Blume–Emery–Griffiths model on the star lattice, with J₁, J₂, K₁ and D

The infinite star lattice has sites (0,−5), (−5,0), (5,0), (3,1), (1,3), (0,5), repeated with periods (4,4) and (−4,8), with metric R² = x² + xy + y². Each site has a spin S = 0 or ±1, and H = Σ J SᵢSⱼ + Σ K Sᵢ²Sⱼ² + Σ D Sᵢ², counting each pair once, with couplings labelled by symmetry class.

class | R² | example | pairs per site
1 | 3 | (5,0) to (3,1) | 1
2 | 4 | (3,1) to (1,3) | 1/2

Bound the ground-state energy per site, E₀, for (J₁, J₂, K₁, D) = (3, 1, 2, −1), (5, 1, 1, 3), (−6, −2, 1, 2) and (5, −2, −3, 1).

With spatial averages Q = ⟨S²⟩, C = ⟨SᵢSⱼ⟩ and X = ⟨Sᵢ²Sⱼ²⟩, the energy per site is E = J₁C₁ + (1/2)J₂C₂ + K₁X₁ + DQ. An inequality that holds in every state of a small cluster can be averaged over all the cluster's symmetry images. That makes it a linear constraint on these moments in any configuration, periodic or not. Below, a, b, c, … are the values on a cluster's sites, in order, and brackets give the classes of their pairs. Each step adds a constraint that the last optimum violates, and minimizes E again. The steps were picked from a wider search, with the final certificate known.

For (3, 1, 2, −1), E = −Q + 3C₁ + (1/2)C₂ + 2X₁. Term by term, E ≥ −9/2 at the moments (Q, C₁, C₂, X₁) = (1, −1, −1, 0).
On the pair a (5,0), b (3,1) [in class 1], ab + a²b² ≥ 0 in all 3² states, so L₁ = C₁ + X₁ ≥ 0. It was −1 at the last optimum; now linear programming gives E ≥ −5/2 at (1, −1, −1, 1).
On the equilateral triangle a (4,−1), b (5,0), c (3,1) [all pairs in class 1], 2a² + 2b² + 2c² + 3ab + 3ac + 3bc − a²b² − a²c² − b²c² ≥ 0 in all 3³ states, so L₂ = 2Q + 3C₁ − X₁ ≥ 0. It was −2; now E ≥ −2 at (1, −1/2, −1, 1/2).
On the sites of L₁, −a² − b² + a²b² ≥ −1 in all 3² states, so L₃ = 1 − 2Q + X₁ ≥ 0. It was −1/2; now E ≥ −3/2 at (2/3, −1/3, −1, 1/3).
On (3,1), (1,3) [in class 2], a² + b² + 2ab ≥ 0 in all 3² states, so L₄ = Q + C₂ ≥ 0. It was −1/3; now E ≥ −4/3 at (2/3, −1/3, −2/3, 1/3).
The certificate is E + 4/3 = (5/4)L₁ + (7/12)L₂ + (4/3)L₃ + (1/2)L₄, in which no term is negative. From above, a search of periodic cells suggests S = −1 where x + y ≡ 3 mod 4; S = +1 for 1; otherwise S = 0 (6-site cell). Per cell SᵢSⱼ sums to −2 over 6 and −2 over 3 pairs, which matches the optimum, so E₀ = −4/3.
Relative to the ordering energy (a uniformly random configuration’s energy minus this one’s), 2/9 + 4/3 = 14/9, the gap went 204%, 75%, 43%, 11%, 0, and dropping one constraint reopens it to 27% (L₁), 75% (L₂), 43% (L₃) or 11% (L₄). For general couplings the multipliers are (4K₁ + 2D − J₂)/4 on L₁, (4J₁ + J₂ − 4K₁ − 2D)/12 on L₂, (J₁ + J₂ − K₁ − 2D)/3 on L₃ and J₂/2 on L₄. Varying K₁ alone, the proof holds for 3/4 ≤ K₁ ≤ 15/4. Below 3/4 the structure is beaten by S = −1 where 2x + y ≡ 4, 5 mod 6; otherwise S = +1 (6-site cell), with moments (1, −1/3, −1, 1).

For (5, 1, 1, 3), E = 3Q + 5C₁ + (1/2)C₂ + X₁. With L₁ to L₄, E ≥ 0 at (0, 0, 0, 0).
The certificate is E = 2L₁ + L₂ + (1/2)L₄ + (1/2)Q. Take S = 0 everywhere. Per cell SᵢSⱼ sums to 0 over 6 and 0 over 3 pairs, which matches the optimum, so E₀ = 0.
Relative to the ordering energy, 22/9, dropping one constraint reopens the gap to 17% (L₁), 164% (L₂) or 20% (L₄). As C₂ = L₄ − Q, any configuration within ε of E₀ has −2ε ≤ C₂ ≤ 2ε.

For (−6, −2, 1, 2), E = 2Q − 6C₁ − C₂ + X₁. With L₁ to L₄, E ≥ −7 at (0, 1, 1, 0).
On the sites of L₁, the integer N = b−a has ⟨N⟩ = 0 and ⟨N²⟩ = 2Q − 2C₁, so N(N−1) ≥ 0 gives L₅ = Q − C₁ ≥ 0. It was −1; now E ≥ −4 at (1, 1, 1, 1).
The certificate is E + 4 = L₃ + 4L₅ + 2(1 − C₁) + (1 − C₂). Take S = +1 everywhere. Per cell SᵢSⱼ sums to 6 over 6 and 3 over 3 pairs, which matches the optimum, so E₀ = −4.
Relative to the ordering energy, 16/9 + 4 = 52/9, the gap went 52%, 0, and dropping one constraint reopens it to 17% (L₃) or 52% (L₅). For general couplings the multipliers are K₁ on L₃, 2K₁ + D on L₅, −J₁ − 2K₁ − D on (1 − C₁) and −J₂/2 on (1 − C₂). Varying K₁ alone, the proof holds for 0 ≤ K₁ ≤ 2.

For (5, −2, −3, 1), E = Q + 5C₁ − C₂ − 3X₁. With L₁ to L₅, E ≥ −14/3 at (1, −1/3, 1, 1).
The certificate is E + 14/3 = (5/3)L₂ + (7/3)(1 − Q) + (1 − C₂) + (4/3)(1 − X₁). Take S = −1 where x + y ≡ 0 mod 2; otherwise S = +1 (6-site cell). Per cell SᵢSⱼ sums to −2 over 6 and 3 over 3 pairs, which matches the optimum, so E₀ = −14/3.
Relative to the ordering energy, −2/3 + 14/3 = 4, dropping one constraint reopens the gap to 108% (L₂). As C₁ = −1/3 + (1/3)L₂ + (2/3)(1 − Q) − (1/3)(1 − X₁), any configuration within ε of E₀ has −1/3 − (1/4)ε ≤ C₁ ≤ −1/3 + (2/7)ε.

The searches whose results were kept took 0.02 s, with candidate clusters and inequalities already listed.